Order of two Bloch levels at X in a face-centred cubic lattice with space group Fm3̄m

A particle in the infinite continuum has H = −∇² + V, with

V = 5 C₁ + C₂ + 3 C₃
C₁ = cos x cos y cos z
C₂ = cos 2x + cos 2y + cos 2z
C₃ = cos 2x cos 2y cos 2z

Lengths are in units of a/2π and energies of (2πħ/a)²/2m, for a cube of side a. Reciprocal vectors G = (h, j, l) have integer entries that are all even or all odd, and |G|² = h² + j² + l².

At Bloch vector k = (1, 0, 0), sector A is even under (x, y, z) → (x, −z, −y) and (x, −y, z), and odd under (−x, y, z). Sector B is even under (−x, y, z), (x, −y, z) and (x, −z, −y). Bound their lowest levels, E_A and E_B, and Δ = E_B − E_A.

Bounds are rounded outwards (lower ones down, upper ones up). Percentages, and bounds on Δ for this V, come from the printed numbers.

Term by term V ≥ −(5×1 + 1×3 + 3×1) = −11, and subdividing the cell proves V ≥ v = −6.01.

Sector A has symmetrized waves of kinetic energy 1, 5, 6, …, of which eleven are needed.

function | kinetic energy t | mean square
f₁ = sin x | 1 | 1/2
f₂ = sin x cos 2y + sin x cos 2z | 5 | 1/2
f₃ = sin 2x cos y cos z | 6 | 1/8
f₄ = sin 3x | 9 | 1/2
f₅ = sin x cos 2y cos 2z | 9 | 1/8
f₆ = sin 3x cos 2y + sin 3x cos 2z | 13 | 1/2
f₇ = sin 2x cos 3y cos z + sin 2x cos y cos 3z | 14 | 1/4
f₈ = sin 3x cos 2y cos 2z | 17 | 1/8
f₉ = sin 4x cos y cos z | 18 | 1/8
f₁₀ = sin 4x cos 3y cos z + sin 4x cos y cos 3z | 26 | 1/4
f₁₁ = sin 4x cos 3y cos 3z | 34 | 1/8

C₁f₁ = (1/2) f₃
C₂f₁ = −(1/2) f₁ + f₂ + (1/2) f₄
C₃f₁ = −(1/2) f₅ + (1/2) f₈
Vf₁ = −0.5 f₁ + f₂ + 2.5 f₃ + 0.5 f₄ − 1.5 f₅ + 1.5 f₈
C₁f₃ = (1/8) f₁ + (1/8) f₂ + (1/8) f₄ + (1/8) f₅ + (1/8) f₆ + (1/8) f₈
C₂f₃ = f₃ + (1/2) f₇ + (1/2) f₉
C₃f₃ = (1/8) f₉ + (1/8) f₁₀ + (1/8) f₁₁
Vf₃ = 0.625 f₁ + 0.625 f₂ + f₃ + 0.625 f₄ + 0.625 f₅ + 0.625 f₆ + 0.5 f₇ + 0.625 f₈ + 0.875 f₉ + 0.375 f₁₀ + 0.375 f₁₁

So f₁ has energy θ = 1 − 0.5 = 0.5, and squared couplings (after normalization) w₂ = 1² = 1, w₃ = 2.5²/4 = 1.5625, w₄ = 0.5² = 0.25, w₅ = 1.5²/4 = 0.5625 and w₈ = 1.5²/4 = 0.5625. Orthogonal to f₁ and f₃, H ≥ t + v ≥ 5 − 6.01 = −1.01. So E = −1.6 is a lower bound if the Schur complement of H − E on f₁ and f₃ is nonnegative. Each other function lowers that by at most the product of its couplings over t + v − E, which leaves 1/2 × [[a, b], [b, c]], with
a = 2.1 − 1/0.59 − 0.8125/4.59 − 0.5625/12.59 ≥ 0.183
c = 2.15 − 0.390625/0.59 − (125/256)/4.59 − 0.390625/8.59 − 0.125/9.59 − (25/256)/12.59 − (49/256)/13.59 − 0.0703125/21.59 − (9/256)/29.59 ≥ 1.296
|b| = |0.625 − 0.625/0.59 − 0.078125/4.59 − 0.234375/12.59| ≤ 0.47
As a > 0 and ac ≥ b², E_A ≥ −1.6. From above, f₁ + u f₃ has energy (0.5 + 1.25 u + 1.75 u²)/(1 + 0.25 u²), and u = −0.37 gives E_A ≤ 0.27.

Sector B starts at t = 1, 2, 5, …, of which ten are needed.

function | t | mean square
g₁ = cos x | 1 | 1/2
g₂ = cos y cos z | 2 | 1/4
g₃ = cos x cos 2y + cos x cos 2z | 5 | 1/2
g₄ = cos 2x cos y cos z | 6 | 1/8
g₅ = cos 3x | 9 | 1/2
g₆ = cos x cos 2y cos 2z | 9 | 1/8
g₇ = cos 3y cos z + cos y cos 3z | 10 | 1/2
g₈ = cos 2x cos 3y cos z + cos 2x cos y cos 3z | 14 | 1/4
g₉ = cos 3x cos 2y cos 2z | 17 | 1/8
g₁₀ = cos 2x cos 3y cos 3z | 22 | 1/8

C₁g₁ = (1/2) g₂ + (1/2) g₄
C₂g₁ = (1/2) g₁ + g₃ + (1/2) g₅
C₃g₁ = (1/2) g₆ + (1/2) g₉
Vg₁ = 0.5 g₁ + 2.5 g₂ + g₃ + 2.5 g₄ + 0.5 g₅ + 1.5 g₆ + 1.5 g₉
C₁g₂ = (1/4) g₁ + (1/4) g₃ + (1/4) g₆
C₂g₂ = g₂ + g₄ + (1/2) g₇
C₃g₂ = (1/4) g₄ + (1/4) g₈ + (1/4) g₁₀
Vg₂ = 1.25 g₁ + g₂ + 1.25 g₃ + 1.75 g₄ + 1.25 g₆ + 0.5 g₇ + 0.75 g₈ + 0.75 g₁₀

Here θ = 1 + 0.5 = 1.5, and w₂ = 2.5²/2 = 3.125, w₃ = 1² = 1, w₄ = 2.5²/4 = 1.5625, w₅ = 0.5² = 0.25, w₆ = 1.5²/4 = 0.5625 and w₉ = 1.5²/4 = 0.5625. Keeping g₁ and g₂, with E = −1.98 below 5 − 6.01:
a = 3.48 − 1/0.97 − 1.5625/1.97 − 0.8125/4.97 − 0.5625/12.97 ≥ 1.449
c = 2.49 − 1.5625/0.97 − 0.765625/1.97 − 0.390625/4.97 − 0.25/5.97 − 0.28125/9.97 − 0.140625/17.97 ≥ 0.334
|b| = |1.25 − 1.25/0.97 − 1.09375/1.97 − 0.46875/4.97| ≤ 0.689
As a > 0 and ac ≥ b², E_B ≥ −1.98. From above, g₁ + u g₂ has energy (1.5 + 2.5 u + 1.5 u²)/(1 + 0.5 u²), and u = −0.94 gives E_B ≤ 0.33.

So far −2.25 ≤ Δ ≤ 1.93, which leaves the order open. Now let P project on a sector's n functions of least kinetic energy, listed above or not. Ritz's upper bound ignores the rest. Schur's lower bound keeps the couplings to them, but lowers V to −6.01 among them. Aronszajn's lowers W = V + 6.01 ≥ 0 to WP(PWP)⁻¹PW, and also bounds the second level, which Temple's inequality needs.

sector | n | Ritz (upper) | Schur | Aronszajn | Temple | (upper − best lower)/splitting | time
A | 1 | 0.50 | −1.82 | −1.53 | no bound | 590% | 5 ms
A | 3 | 0.10 | −0.36 | −0.29 | −0.63 | 113% | 4 ms
A | 7 | −0.068 | −0.131 | −0.127 | −0.293 | 17% | 5 ms
A | 17 | −0.11102 | −0.11175 | −0.11174 | −0.11748 | 0.21% | 7 ms
A | 39 | −0.1116383 | −0.1116462 | −0.1116461 | −0.1117639 | 0.0023% | 10 ms
A | 88 | −0.11164543 | −0.11164544 | −0.11164544 | −0.11164546 | 2.9×10⁻⁶% | 26 ms
B | 1 | 1.50 | −4.60 | −4.10 | no bound | 1628% | 5 ms
B | 3 | 0.33 | −0.88 | −0.45 | −40.91 | 227% | 5 ms
B | 7 | 0.272 | 0.211 | 0.213 | 0.004 | 17% | 5 ms
B | 17 | 0.23260 | 0.23219 | 0.23220 | 0.22838 | 0.12% | 5 ms
B | 38 | 0.2322880 | 0.2322795 | 0.2322795 | 0.2321177 | 0.0025% | 8 ms
B | 85 | 0.23228031 | 0.23228030 | 0.23228030 | 0.23228022 | 2.9×10⁻⁶% | 17 ms

Hence 0.34392573 ≤ Δ ≤ 0.34392575, and A is lower. Among all the levels at this k (uncertified), E_A is band 1 and E_B is band 2.

First-order perturbation theory gives Δ = 1. Second order gives 0.5 − 1/4 − 1.5625/5 − 0.8125/8 − 0.5625/16 ≈ −0.199 for A, which is provably too low, by about 25% of |Δ|. For B it gives 1.5 − 3.125/1 − 1/4 − 1.5625/5 − 0.8125/8 − 0.5625/16 ≈ −2.324, which is provably too low, by about 743% of |Δ|.

With λV in place of V, the two unrounded second-order sums predict Δ ≈ λ − 3.125 λ².

λ | predicted | certified Δ
−1 | −4.13 | [−3.47, −3.46]
0.25 | 0.0547 | [0.124, 0.125]
0.5 | −0.281 | [0.168, 0.169]
1 | −2.13 | [0.343, 0.344]
2 | −10.5 | [1.35, 1.36]
4 | −46.0 | [5.32, 5.33]